Three particles on a line with contact forces, of masses 4, 4 and 1

In the 1D continuum (ħ = 1), three particles with masses 4, 4 and 1 have
H = p₁²/8 + p₂²/8 + p₃²/2 − δ(x₁₂) − δ(x₁₃) − 6δ(x₂₃).
E is the bottom of the spectrum at zero total momentum, with no exchange symmetry imposed. Here xᵢⱼ = xᵢ − xⱼ.

Final and intermediate bounds are rounded outwards (lower ones down, upper ones up). Percentage gaps come from the printed bounds.

1. Pairs. If the momentum k is conjugate to a separation x, the lowest level of ak² − gδ(x) is −g²/(4a). A sum of such terms is at least the sum of their minima, and repulsions can be dropped. If each particle splits its kinetic energy equally among its pairs, they get a = 1/8, 5/16, 5/16, and E ≥ −(1/(1/8) + 1/(5/16) + 36/(5/16))/4 = −31.6.

2. Better shares. Each of these momenta is conjugate to its pair's separation, and is squared using p₁ + p₂ + p₃ = 0:
k₁₂ = 0.9p₁ − p₂/10, k₁₂² = 0.9p₁² + p₂²/10 − 0.09p₃²
k₁₃ = 2p₁/3 − p₃/3, k₁₃² = 2p₁²/3 − 2p₂²/9 + p₃²/3
k₂₃ = p₂/4 − 3p₃/4, k₂₃² = −3p₁²/16 + p₂²/4 + 3p₃²/4
The kinetic energy is at least 0.133k₁₂² + 0.177k₁₃² + 0.603k₂₃², term by term:
p₁²: 0.9·0.133 + (2/3)·0.177 − (3/16)·0.603 ≤ 1/8
p₂²: 0.1·0.133 − (2/9)·0.177 + (1/4)·0.603 ≤ 1/8
p₃²: −0.09·0.133 + (1/3)·0.177 + (3/4)·0.603 ≤ 1/2
So E ≥ −(1/0.133 + 1/0.177 + 36/0.603)/4 ≥ −18.22.

3. Local energy. The kinks of ψ = exp(−0.4(5|x₁₂| + 2|x₁₃| + 12|x₂₃|)) cancel every δ. With the particles in a given order, ψ decays along each gap at a rate that sums the coefficients across it. Let Q = Σ (change of rate at a particle)²/(its mass). With rates in units of 0.4, Hψ/ψ = −0.08Q. Up to symmetry the orders are
123: rates 7, 14; Q = 7²/4 + 7²/4 + 14² = 441/2
132: rates 7, 17; Q = 7²/4 + 10² + 17²/4 = 369/2
213: rates 17, 14; Q = 17²/4 + 3²/4 + 14² = 541/2
By Barta's inequality the worst order, 213, gives E ≥ −0.08·(541/2) = −21.64.

4. The same ψ as a trial state. An order's weight is its relative multiplicity (1 unless marked) over the product of its rates:
Σ weights = 1/98 + 1/119 + 1/238 = 19/833 ≤ 0.022810,
Σ weights·Q = (441/2)/98 + (369/2)/119 + (541/2)/238 = 1175/238 ≥ 4.9369,
so E ≤ −0.08·4.9369/0.022810 ≤ −17.31.

Result: −18.22 ≤ E ≤ −17.31. Relative to the trial state's total binding, 17.31, the gaps are 82.6% (equal shares), 5.3% (tuned shares) and 25.0% (local energy). Orders equivalent to 213 hold 18.4% of ψ², and those equivalent to 123, with the largest weight, hold 44.7%.

The same argument bounds each pair of fragments. Their largest Q add up to one of these values, each shown for one split:
23 and 1: 12²/4 + 12² = 180
13 and 2: 2²/4 + 2² = 5
12 and 3: 5²/4 + 5²/4 = 25/2
So the break-up threshold is at least −0.08·180 = −14.4, and the cluster is bound by at least 2.91.

Second case. Three particles with masses 4, 4 and 1 have
H = p₁²/8 + p₂²/8 + p₃²/2 − 2δ(x₁₂) − δ(x₁₃) − 2δ(x₂₃).

1. Pairs. If each particle splits its kinetic energy equally among its pairs, they get a = 1/8, 5/16, 5/16, and E ≥ −(4/(1/8) + 1/(5/16) + 4/(5/16))/4 = −12.

2. Better shares. Each of these momenta is conjugate to its pair's separation, and is squared using p₁ + p₂ + p₃ = 0:
k₁₂ = 0.6p₁ − 0.4p₂, k₁₂² = 0.6p₁² + 0.4p₂² − 0.24p₃²
k₁₃ = p₁/6 − 5p₃/6, k₁₃² = p₁²/6 − 5p₂²/36 + 5p₃²/6
k₂₃ = 0.14p₂ − 0.86p₃, k₂₃² = −0.1204p₁² + 0.14p₂² + 0.86p₃²
The kinetic energy is at least 0.235k₁₂² + 0.218k₁₃² + 0.435k₂₃², term by term:
p₁²: 0.6·0.235 + (1/6)·0.218 − 0.1204·0.435 ≤ 1/8
p₂²: 0.4·0.235 − (5/36)·0.218 + 0.14·0.435 ≤ 1/8
p₃²: −0.24·0.235 + (5/6)·0.218 + 0.86·0.435 ≤ 1/2
So E ≥ −(4/0.235 + 1/0.218 + 4/0.435)/4 ≥ −7.701.

3. Local energy. The kinks of ψ = exp(−0.8(5|x₁₂| + |x₁₃| + 2|x₂₃|)) cancel every δ. With rates in units of 0.8, Hψ/ψ = −0.32Q. Up to symmetry the orders are
123: rates 6, 3; Q = 6²/4 + 3²/4 + 3² = 81/4
132: rates 6, 7; Q = 6²/4 + 1² + 7²/4 = 89/4
213: rates 7, 3; Q = 7²/4 + 4²/4 + 3² = 101/4
By Barta's inequality the worst order, 213, gives E ≥ −0.32·(101/4) = −8.08.

4. The same ψ as a trial state.
Σ weights = 1/18 + 1/42 + 1/21 = 8/63 ≤ 0.12699,
Σ weights·Q = (81/4)/18 + (89/4)/42 + (101/4)/21 = 20/7 ≥ 2.8571,
so E ≤ −0.32·2.8571/0.12699 ≤ −7.199.

Result: −7.701 ≤ E ≤ −7.199. Relative to the trial state's total binding, 7.199, the gaps are 66.7% (equal shares), 7.0% (tuned shares) and 12.2% (local energy). Orders equivalent to 213 hold 37.5% of ψ², and those equivalent to 123, with the largest weight, hold 43.75%.

The same argument bounds each pair of fragments. Their largest Q add up to one of these values, each shown for one split:
23 and 1: 2²/4 + 2² = 5
13 and 2: 1²/4 + 1² = 5/4
12 and 3: 5²/4 + 5²/4 = 25/2
So the break-up threshold is at least −0.32·(25/2) = −4, and the cluster is bound by at least 3.199.

Third case. Three particles with masses 4, 1 and 4 have
H = p₁²/8 + p₂²/2 + p₃²/8 − δ(x₁₂) − 4δ(x₁₃) − δ(x₂₃).

1. Pairs. If each particle splits its kinetic energy equally among its pairs, they get a = 5/16, 1/8, 5/16, and E ≥ −(2/(5/16) + 16/(1/8))/4 = −33.6.

2. Better shares. Each of these momenta is conjugate to its pair's separation, and is squared using p₁ + p₂ + p₃ = 0:
k₁₂ = −p₂, k₁₂² = p₂²
k₁₃ = 0.53p₁ − 0.47p₃, k₁₃² = 0.53p₁² − 0.2491p₂² + 0.47p₃²
k₂₃ = 0.97p₂ − 0.03p₃, k₂₃² = −0.0291p₁² + 0.97p₂² + 0.03p₃²
The kinetic energy is at least 0.314k₁₂² + 0.249k₁₃² + 0.255k₂₃², term by term:
p₁²: 0.53·0.249 − 0.0291·0.255 ≤ 1/8
p₂²: 0.314 − 0.2491·0.249 + 0.97·0.255 ≤ 1/2
p₃²: 0.47·0.249 + 0.03·0.255 ≤ 1/8
So E ≥ −(1/0.314 + 16/0.249 + 1/0.255)/4 ≥ −17.85.

3. Local energy. The kinks of ψ = exp(−0.8(|x₁₂| + 10|x₁₃| + |x₂₃|)) cancel every δ. With rates in units of 0.8, Hψ/ψ = −0.32Q. Up to symmetry, with relative multiplicities marked ×, the orders are
123: rates 11, 11; Q = 11²/4 + 11²/4 = 121/2
132 (×2): rates 11, 2; Q = 11²/4 + 9²/4 + 2² = 109/2
By Barta's inequality the worst order, 123, gives E ≥ −0.32·(121/2) = −19.36.

4. The same ψ as a trial state.
Σ weights = 1/121 + 2/22 = 12/121 ≤ 0.099174,
Σ weights·Q = (121/2)/121 + 109/22 = 60/11 ≥ 5.4545,
so E ≤ −0.32·5.4545/0.099174 ≤ −17.59.

Result: −17.85 ≤ E ≤ −17.59. Relative to the trial state's total binding, 17.59, the gaps are 91.0% (equal shares), 1.5% (tuned shares) and 10.1% (local energy). Orders equivalent to 123 hold 8.3% of ψ², and those equivalent to 132, with the largest weight, hold 91.7%.

The same argument bounds each pair of fragments. Their largest Q add up to one of these values, each shown for one split:
23 and 1: 1² + 1²/4 = 5/4
13 and 2: 10²/4 + 10²/4 = 50
So the break-up threshold is at least −0.32·50 = −16, and the cluster is bound by at least 1.59.